Temple and Lehmann bounds for a Song–Lin-type potential for bottomonium in the p wave

In the continuum in three dimensions, H = −0.2∇² + V(r), in GeV and GeV⁻¹, for two quarks of mass 5, with V(r) = −0.6/√r + 0.5√r. Bound the lowest level E with ℓ = 1, using N-term polynomials in r times r² e^(−1.25r) or in r² times r² e^(−0.3r²) as reduced radial functions. Errors are relative to the kinetic energy.

Bounds are rounded outwards (lower ones down, upper ones up), and Temple's parameter ρ is rounded down. Errors and the gap come from the printed numbers.

Temple's bound, E ≥ ⟨H⟩ − σ²/(ρ − ⟨H⟩) with σ² = ⟨H²⟩ − ⟨H⟩², follows from (H − E)(H − ρ) ≥ 0. It needs a ρ above ⟨H⟩ and no higher than the rest of this sector's spectrum. Interval arithmetic shows V + 0.4/r² ≥ 1.0289 + 0.019305/sinh²(0.3r) − 1.0242648 sech²(0.3r). That Pöschl–Teller potential, a constant plus 0.2[α²s(s − 1)/sinh²(αr) − α²b(b + 1) sech²(αr)] with α = 0.3, s = 1.65 and b = 7.06, adds 0.2[−α²(b − s − 2n)²] to that constant for n nodes. It therefore has its second level at 1.0289 + 0.2[−(0.3·3.41)²] ≈ 0.8196, so take ρ = 0.81. For reference, node counting gives 0.529260899 < E < 0.529260900, with a kinetic energy near 0.286. The tables give the N-term Ritz upper bound, that state's variance and Temple bound, and Lehmann's lower bound. Brackets give errors from the middle of the node count's interval.

For u = r² e^(−1.25r), Hu/u = 1/r − 0.6/√r − 0.3125 + 0.5√r. ⟨1/r⟩ = 5/8 = 0.625, ⟨1/√r⟩ = 35√10 √π/256 ≈ 0.7663074 and ⟨√r⟩ = 63√10 √π/256 ≈ 1.379353, so ⟨H⟩ ≈ 0.542392. The square is 1/r² − 1.2/r^(3/2) − 0.265/r + 1.375/√r − 0.50234375 − 0.3125√r + 0.25r, so ⟨H²⟩ ≈ 0.520833 − 0.656835 − 0.165625 + 1.053673 − 0.502344 − 0.431048 + 0.500000 ≈ 0.318654 and σ² ≈ 0.024465. Temple subtracts 0.024465/0.26761 ≈ 0.09142.
With u normalized and ru added, the matrices of 1, H and H² are S ≈ [[1, 2], [2, 4.8]], H ≈ [[0.542392, 1.06468], [1.06468, 2.8242]] and G ≈ [[0.318654, 0.551039], [0.551039, 1.75066]]. From the unrounded entries, Ritz's equation is λ² − 1.46123λ + 0.497862 ≈ 0. Lehmann's bound, the best Temple bound in the span, is the root below ρ of det(G − ρH − λ(H − ρS)), here λ² − 3.11023λ + 1.35578 ≈ 0.
N | Ritz | its σ² | its Temple bound | Lehmann
1 | 0.5424 (4.6%) | 0.0245 | 0.450 (28%) | 0.450 (28%)
2 | 0.5411 (4.1%) | 0.0170 | 0.477 (18%) | 0.5242 (1.8%)
3 | 0.530445 (0.41%) | 0.0009912 | 0.5268 (0.86%) | 0.52859 (0.23%)
4 | 0.52938 (0.042%) | 0.000525 | 0.5275 (0.62%) | 0.52874 (0.18%)
6 | 0.529274 (0.0046%) | 0.0000248 | 0.529185 (0.027%) | 0.529224 (0.013%)
8 | 0.52926151 (0.00021%) | 6.55×10⁻⁶ | 0.529238 (0.0080%) | 0.5292531 (0.0027%)
At N = 8 (80 ms), the Ritz state's innermost 1% of probability carries 87% of σ², and its outermost 1% carries 3%. The node count's ρ = 0.835 would take Lehmann's bound to 0.5292551 (0.0020%).

For u = r² e^(−0.3r²), Hu/u = −0.6/√r + 0.6 + 0.5√r − 0.072r². ⟨1/√r⟩ ≈ 0.75012339, ⟨√r⟩ ≈ 1.3747037 and ⟨r²⟩ = 25/6 ≈ 4.1666667, so ⟨H⟩ ≈ 0.5372778. The square is 0.36/r − 0.72/√r − 0.24 + 0.6√r + 0.25r + 0.0864r^(3/2) − 0.0864r² − 0.072r^(5/2) + 0.005184r⁴, so ⟨H²⟩ ≈ 0.20976930 − 0.54008884 − 0.24000000 + 0.82482221 + 0.48557708 + 0.24303998 − 0.36000000 − 0.45365221 + 0.12600000 ≈ 0.2954675 and σ² ≈ 0.0068001. Temple subtracts 0.0068001/0.27272 ≈ 0.02493.
Adding r²u gives S ≈ [[1, 4.16667], [4.16667, 24.3056]], H ≈ [[0.537278, 2.21258], [2.21258, 15.3393]] and G ≈ [[0.295468, 1.19584], [1.19584, 10.5724]]. From the unrounded entries, Ritz's equation is λ² − 1.43423λ + 0.481815 ≈ 0. Lehmann's is λ² − 1.65491λ + 0.585391 ≈ 0.
N | Ritz | its σ² | its Temple bound | Lehmann
1 | 0.5373 (2.8%) | 0.00680 | 0.512 (6.0%) | 0.512 (6.0%)
2 | 0.5371 (2.7%) | 0.00676 | 0.512 (6.0%) | 0.512 (6.0%)
3 | 0.5303 (0.36%) | 0.00211 | 0.5227 (2.3%) | 0.5239 (1.9%)
4 | 0.53017 (0.32%) | 0.00188 | 0.5234 (2.0%) | 0.5241 (1.8%)
6 | 0.52951 (0.087%) | 0.000839 | 0.5265 (0.97%) | 0.5268 (0.86%)
8 | 0.529358 (0.034%) | 0.000472 | 0.5276 (0.58%) | 0.5278 (0.51%)
At N = 8 (0.1 s), the Ritz state's innermost 1% of probability carries 63% of σ², and its outermost 1% carries 4%.

With ρ = 0.81, the tables give at best 0.5292531 ≤ E ≤ 0.52926151, a gap of 0.0029%.